Exact dimer ground states of a spin-(1, 1, ½) chain with one dimer and a lone spin per cell

Each cell n ∈ ℤ has spins aₙ, bₙ and cₙ of lengths 1, 1 and ½ (ħ = 1), in that order. With Tₙ = aₙ + bₙ,

H = D + λV, D = Σₙ 0.5 Tₙ², V = Σₙ [aₙ·Tₙ₊₁ + cₙ·Tₙ₊₁ − cₙ·Tₙ + 2 aₙ₊₁·Tₙ].

Singlets on these dimers have energy 0. Bracket the range −λ₋ ≤ λ ≤ λ₊ in which no state is lower.

Bounds are rounded outwards (lower ones down, upper ones up), but values after ≈ are rounded to the nearest. Percentages come from the printed bounds.

If C is a spin, or a sum of spins, outside a dimer of total spin T, and has length at most ℓ, then −r T²/2 ≤ C·T ≤ ℓ T²/2, with r = 1 for ℓ = ½ and ℓ + 1 otherwise, the triplet being the worst case. H ≥ 0 as long as each dimer's term in D pays for its terms in λV.

For λ > 0, the terms of V, grouped by dimer, obey (aₙ₋₁ + cₙ₋₁ + aₙ₊₁)·Tₙ + aₙ₊₁·Tₙ − cₙ·Tₙ ≥ −(7/2 + 2 + 1/2) Tₙ²/2, so λ₊ ≥ 1/6. H is also the sum of the translates of

0.25 T₁² + 0.25 T₂² + λ[a₁·T₂ + c₁·T₂ − c₁·T₁ + 2 a₂·T₁],

which on a₁…b₂ first turns negative at |λ| = 0.1918 for total spin ½, 0.1944 for 3/2, 0.2717 for 5/2 and 1.1756 for 7/2 (and no sooner for any other), so λ₊ ≥ 0.191.

Any state with ⟨λV⟩ < 0 wins once |λ| > ⟨D⟩/|⟨V⟩|. Trial states that gained little or nothing are left out. As a product state that repeats every two cells, couple b₁ + a₃ (spin 2) with a₂ to total spin 1, pointing up, so that, for example, ⟨b₁·a₂⟩ = −3/2, ⟨bᶻ₁⟩ = 3/4 and ⟨aᶻ₂⟩ = −1/2; point c₁ up and b₂, c₂ down. Per cell this has ⟨D⟩ = 81/32 and ⟨V⟩ = −57/8, so λ₊ ≤ 27/76 ≈ 0.3553. The best state of a finite run, with singlets and unpolarized lone spins elsewhere, gives λ₊ ≤ 0.3244 on c₁…b₃ (total spin 1), 0.3079 on c₁…c₃ (½), 0.2848 on a₁…b₃ (1) and 0.2664 on c₁…b₄ (½). Matrix-product states of bond dimension χ give λ₊ ≤ 0.8430/3.3999 ≤ 0.248 (χ = 8), 0.5917/2.4436 ≤ 0.2422 (χ = 16) and 0.5857/2.4282 ≤ 0.2413 (χ = 32). The shares printed above for a₁…b₂ are rounded, so its optimized bound below is higher. Sharing each term among its copies in a cluster, equally or optimally, gives these lower bounds on λ₊:

best cluster tried of each length | equal shares | optimized | short of 0.2413 by | time
a₁…b₂ | 0.191 | 0.192 | 20% | 0.02 s
a₁…c₂ | 0.185 | 0.192 | 20% | 0.03 s
a₁…a₃ | 0.159 | 0.2039 | 15% | 0.06 s
a₁…b₃ | 0.189 | 0.218 | 9.7% | 0.5 s
a₁…c₃ | 0.193 | 0.218 | 9.7% | 2 s

So 0.218 ≤ λ₊ ≤ 0.2413. The lower bound comes from the row a₁…b₃, and the upper from the state with χ = 32, by separate certificates that are not printed.

For λ < 0, the terms of −V, grouped by dimer, obey cₙ·Tₙ − (aₙ₋₁ + cₙ₋₁ + aₙ₊₁)·Tₙ − aₙ₊₁·Tₙ ≥ −(1 + 5/2 + 1) Tₙ²/2, so λ₋ ≥ 2/9. H is also the sum of the translates of

(1/3) T₁² + (1/6) T₂² + λ[a₁·T₂ + c₁·T₂ − c₁·T₁ + 2 a₂·T₁],

which on a₁…b₂ first turns negative at |λ| = 0.2832 for total spin ½, 0.2835 for 3/2, 0.3435 for 5/2 and 0.4060 for 7/2 (and no sooner for any other), so λ₋ ≥ 0.283.

As a product state that repeats every cell, couple a₁ + c₁ (spin 3/2) with b₁ to total spin ½, pointing up, so that ⟨a₁·b₁⟩ = −5/3, ⟨b₁·c₁⟩ = −5/6, ⟨aᶻ₁⟩ = 5/9, ⟨cᶻ₁⟩ = 5/18 and ⟨bᶻ₁⟩ = −1/3. Per cell this has ⟨D⟩ = 1/3 and ⟨V⟩ = 62/81, so λ₋ ≤ 27/62 ≈ 0.4355. Finite runs give λ₋ ≤ 0.4099 on c₁…b₃ (total spin 1), 0.3906 on c₁…c₃ (½), 0.3590 on a₁…b₃ (1) and 0.3491 on a₁…c₃ (½). Matrix-product states give λ₋ ≤ 1.1597/3.3978 ≤ 0.3414 (χ = 4), 0.7441/2.3536 ≤ 0.3162 (χ = 8), 0.6136/1.9703 ≤ 0.3115 (χ = 16) and 0.6145/1.9764 ≤ 0.311 (χ = 32). Clusters give these lower bounds on λ₋:

best cluster tried of each length | equal shares | optimized | short of 0.311 by | time
a₁…b₂ | 0.2379 | 0.283 | 9.0% | 0.02 s
a₁…c₂ | 0.272 | 0.283 | 9.0% | 0.04 s
a₁…a₃ | 0.220 | 0.283 | 9.0% | 0.07 s
a₁…b₃ | 0.239 | 0.295 | 5.1% | 0.5 s
a₁…c₃ | 0.254 | 0.295 | 5.1% | 2 s

So 0.295 ≤ λ₋ ≤ 0.311. The lower bound comes from the row a₁…b₃, and the upper from the state with χ = 32, by separate certificates that are not printed.